Where Temple's bound loses for ¹A₁, ³B₂ and ³A₁ in two electrons on charges 1, 1, 1, 1 and 1/2 (centred square, R = 2 bohr)

Two electrons move in the continuum around fixed point charges: X(2), X(3), X(4) and X(5) go round a square, at a distance R from X(1) at its centre, where R = 2. In atomic units Ĥ = h₁ + h₂ + 1/r₁₂, with h = −∇²/2 − 1/r_X(1) − 1/r_X(2) − 1/r_X(3) − 1/r_X(4) − (1/2)/r_X(5). Energies omit the Coulomb energy among the centres, (1/2)/2 + 3·1/2 + 2·(1/2)/2.828 + 2·1/2.828 + (1/2)/4 + 1/4 ≈ 3.186. The point group is C2v, with X(1) at (0, 0, −0.22), X(2) at (0, 2.00, −0.22), X(3) at (0, 0, 1.78) and X(5) at (0, 0, −2.22) and the others placed by symmetry. In each of the sectors ¹A₁ (totally symmetric), ³B₂ (transforming like y) and ³A₁, the levels are E₀ ≤ E₁ ≤ …, with each multiplet counted once. How is a trial function's residual spread over kinetic energy, and what does weighting it gain?

Bounds are rounded outwards (lower ones and ρ down, upper ones up), and gaps and percentages come from the printed numbers. Gaps, w and w·m are rounded up, and shares of ‖r‖² down.

Certified lower bounds on the levels of h include −2.2549 (1a₁), −1.7293 (1b₂), −1.6511 (2a₁), −1.3708 (3a₁), −1.1938 (4a₁) and −1.0112 (2b₂). Their sums bound the levels of Ĥ, as the repulsion is positive. Bazley's projection, 1/r₁₂ ≥ (Q r₁₂ Q)⁻¹ with Q spanned by the pairs of 37 orbitals, restores part of it:

sector | some low configurations without repulsion | Bazley's E₀ ≥ | Bazley's E₁ ≥
¹A₁ | (1a₁)² −4.5098, 1a₁ 2a₁ −3.9060, 1a₁ 3a₁ −3.6257 | −3.9252 | −3.3873
³B₂ | 1a₁ 1b₂ −3.9842, 1b₂ 2a₁ −3.3804, 1a₁ 2b₂ −3.2661 | −3.5998 | −3.0217
³A₁ | 1a₁ 2a₁ −3.9060, 1a₁ 3a₁ −3.6257, 1a₁ 4a₁ −3.4487 | −3.5059 | −3.2405

For a normalized ψ of K symmetrized correlated Gaussians, λ = ⟨Ĥ⟩ is an upper bound and r = (Ĥ − λ)ψ is the residual. If λ < ρ ≤ E₁, then (Ĥ − E₀)(Ĥ − ρ) ≥ 0, which gives Temple's E₀ ≥ λ − ‖r‖²/(ρ − λ). Even with half its kinetic energy, h is certified to stay above −2.9. So with T the electrons' kinetic energy and any s > 0, Ĥ + c ≥ (T + s)/2 for c = 5.8 + s/2. Dividing the product by Ĥ + c discounts the residual's short wavelengths, and gives the weighted bound E₀ ≥ λ − μ(ρ + c)/(ρ − λ) for a certified μ ≥ 2⟨r|(T + s)⁻¹|r⟩. Both norms are rounded up far enough to cover the rounding of λ.

Both norms come from m(t) = ⟨r|exp(−tT)|r⟩, in which kinetic energies above about 1/t are damped: ‖r‖² = m(0), and μ must be at least 2∫exp(−st)m(t)dt over t > 0. That integrand is convex, so trapezoids overestimate it, and any μ ≥ Σ w·m will do. The weight w is exp(−st) times the lengths of the intervals beside t, with 2/s for the unbounded one. Each sector's first table has m for several bases, and that sum for the largest, all rounded up. Its second compares some smaller bases' gaps with their error, estimated by the height δ of their λ above the best one.

¹A₁ has ρ = −3.388, s = 1 and c = 6.3:

t | m, K = 8 | m, K = 32 | m, K = 128 | w | w·m
0 | 0.535 | 0.182 | 0.0457 | 0.000100 | 4.57×10⁻⁶
0.0001 | not computed | not computed | 0.00795 | 0.000500 | 3.98×10⁻⁶
0.0005 | not computed | not computed | 0.00297 | 0.00190 | 5.65×10⁻⁶
0.002 | 0.303 | 0.0337 | 0.00120 | 0.00949 | 1.14×10⁻⁵
0.01 | 0.145 | 0.0142 | 0.000362 | 0.0476 | 1.73×10⁻⁵
0.05 | 0.0435 | 0.00453 | 9.41×10⁻⁵ | 0.181 | 1.71×10⁻⁵
0.2 | 0.0149 | 0.00108 | 1.88×10⁻⁵ | 0.778 | 1.47×10⁻⁵
1 | 0.00170 | 8.92×10⁻⁵ | 1.25×10⁻⁶ | 1.04 | 1.30×10⁻⁶

The sum is at most 7.60×10⁻⁵. With μ = 7.60×10⁻⁵ and λ = −3.905221 the gap is 7.60×10⁻⁵·2.912/0.517221 ≤ 0.000428, against Temple's 0.0457/0.517221 ≤ 0.0884. So E₀ ∈ [−3.905649, −3.905221].

K | λ | δ | ‖r‖² | μ | Temple gap/δ | weighted gap/δ
2 | −3.798 | 0.107 | 0.840 | 0.168 | 19 | 11
4 | −3.860 | 0.0452 | 0.824 | 0.0931 | 39 | 13
8 | −3.888 | 0.0172 | 0.535 | 0.0321 | 62 | 11
16 | −3.8998 | 0.00542 | 0.307 | 0.0111 | 111 | 12
32 | −3.9040 | 0.00122 | 0.182 | 0.00312 | 289 | 14

³B₂ has ρ = −3.022, s = 1 and c = 6.3:

t | m, K = 8 | m, K = 32 | m, K = 128 | w | w·m
0 | 0.424 | 0.174 | 0.0316 | 0.000100 | 3.16×10⁻⁶
0.0001 | not computed | not computed | 0.00369 | 0.000500 | 1.85×10⁻⁶
0.0005 | not computed | 0.0589 | 0.00138 | 0.00190 | 2.63×10⁻⁶
0.002 | 0.199 | 0.0243 | 0.000514 | 0.00949 | 4.88×10⁻⁶
0.01 | 0.0870 | 0.00769 | 0.000172 | 0.0476 | 8.19×10⁻⁶
0.05 | 0.0328 | 0.00214 | 4.98×10⁻⁵ | 0.181 | 9.02×10⁻⁶
0.2 | 0.0108 | 0.000542 | 9.99×10⁻⁶ | 0.778 | 7.78×10⁻⁶
1 | 0.000899 | 4.16×10⁻⁵ | 5.63×10⁻⁷ | 1.04 | 5.86×10⁻⁷

The sum is at most 3.81×10⁻⁵. With μ = 3.82×10⁻⁵ and λ = −3.593788 the gap is 3.82×10⁻⁵·3.278/0.571788 ≤ 0.000219, against Temple's 0.0316/0.571788 ≤ 0.0553. So E₀ ∈ [−3.594007, −3.593788].

K | λ | δ | ‖r‖² | μ | Temple gap/δ | weighted gap/δ
2 | −3.514 | 0.0798 | 0.779 | 0.124 | 20 | 10
4 | −3.557 | 0.0368 | 0.583 | 0.0549 | 30 | 9.1
8 | −3.581 | 0.0128 | 0.424 | 0.0222 | 59 | 10
16 | −3.5904 | 0.00339 | 0.313 | 0.00751 | 162 | 13
32 | −3.59311 | 0.000678 | 0.174 | 0.00165 | 449 | 14

³A₁ has ρ = −3.241, s = 1 and c = 6.3:

t | m, K = 8 | m, K = 32 | m, K = 128 | w | w·m
0 | 0.546 | 0.212 | 0.0444 | 0.000100 | 4.44×10⁻⁶
0.0001 | not computed | not computed | 0.00853 | 0.000500 | 4.27×10⁻⁶
0.0005 | not computed | not computed | 0.00330 | 0.00190 | 6.27×10⁻⁶
0.002 | not computed | 0.0460 | 0.00137 | 0.00949 | 1.31×10⁻⁵
0.01 | 0.169 | 0.0154 | 0.000444 | 0.0476 | 2.12×10⁻⁵
0.05 | 0.0576 | 0.00471 | 0.000115 | 0.181 | 2.09×10⁻⁵
0.2 | 0.0164 | 0.00125 | 2.40×10⁻⁵ | 0.778 | 1.87×10⁻⁵
1 | 0.00151 | 0.000102 | 1.48×10⁻⁶ | 1.04 | 1.54×10⁻⁶

The sum is at most 9.05×10⁻⁵. With μ = 9.05×10⁻⁵ and λ = −3.50021 the gap is 9.05×10⁻⁵·3.059/0.25921 ≤ 0.00107, against Temple's 0.0444/0.25921 ≤ 0.172. So E₀ ∈ [−3.50128, −3.50021].

K | λ | δ | ‖r‖² | μ | Temple gap/δ | weighted gap/δ
1 | −3.334 | 0.166 | 0.838 | 0.234 | 54 | 46
2 | −3.386 | 0.114 | 0.785 | 0.160 | 47 | 30
4 | −3.448 | 0.0522 | 0.757 | 0.0835 | 70 | 24
8 | −3.480 | 0.0202 | 0.546 | 0.0385 | 113 | 24

At most 2.72 m(t) of ‖r‖² can lie at kinetic energies T < 1/t, so the rest lies higher. That share is shown for the largest basis, using a lower bound on its ‖r‖². The table also gives the factors by which the error and the two norms fall as K grows, and the enclosure's width relative to the ionization energy (the ion's ground energy, from a separate trial function, less this level's upper bound: −2.254 + 3.905 = 1.651 for ¹A₁, −2.254 + 3.593 = 1.339 for ³B₂, −2.254 + 3.500 = 1.246 for ³A₁).

sector | share of ‖r‖² | K | δ falls by | μ by | ‖r‖² by | width | seconds for the largest basis
¹A₁ | 1 − 2.72·0.00297/0.0456 ≥ 82% at T > 2000 | 8 → 32 | 14 | 10 | 2.9 | 0.026% | 39
³B₂ | 1 − 2.72·0.00138/0.0315 ≥ 88% at T > 2000 | 8 → 32 | 19 | 13 | 2.4 | 0.016% | 39
³A₁ | 1 − 2.72·0.00330/0.0443 ≥ 79% at T > 2000 | 2 → 8 | 5.6 | 4.2 | 1.4 | 0.086% | 39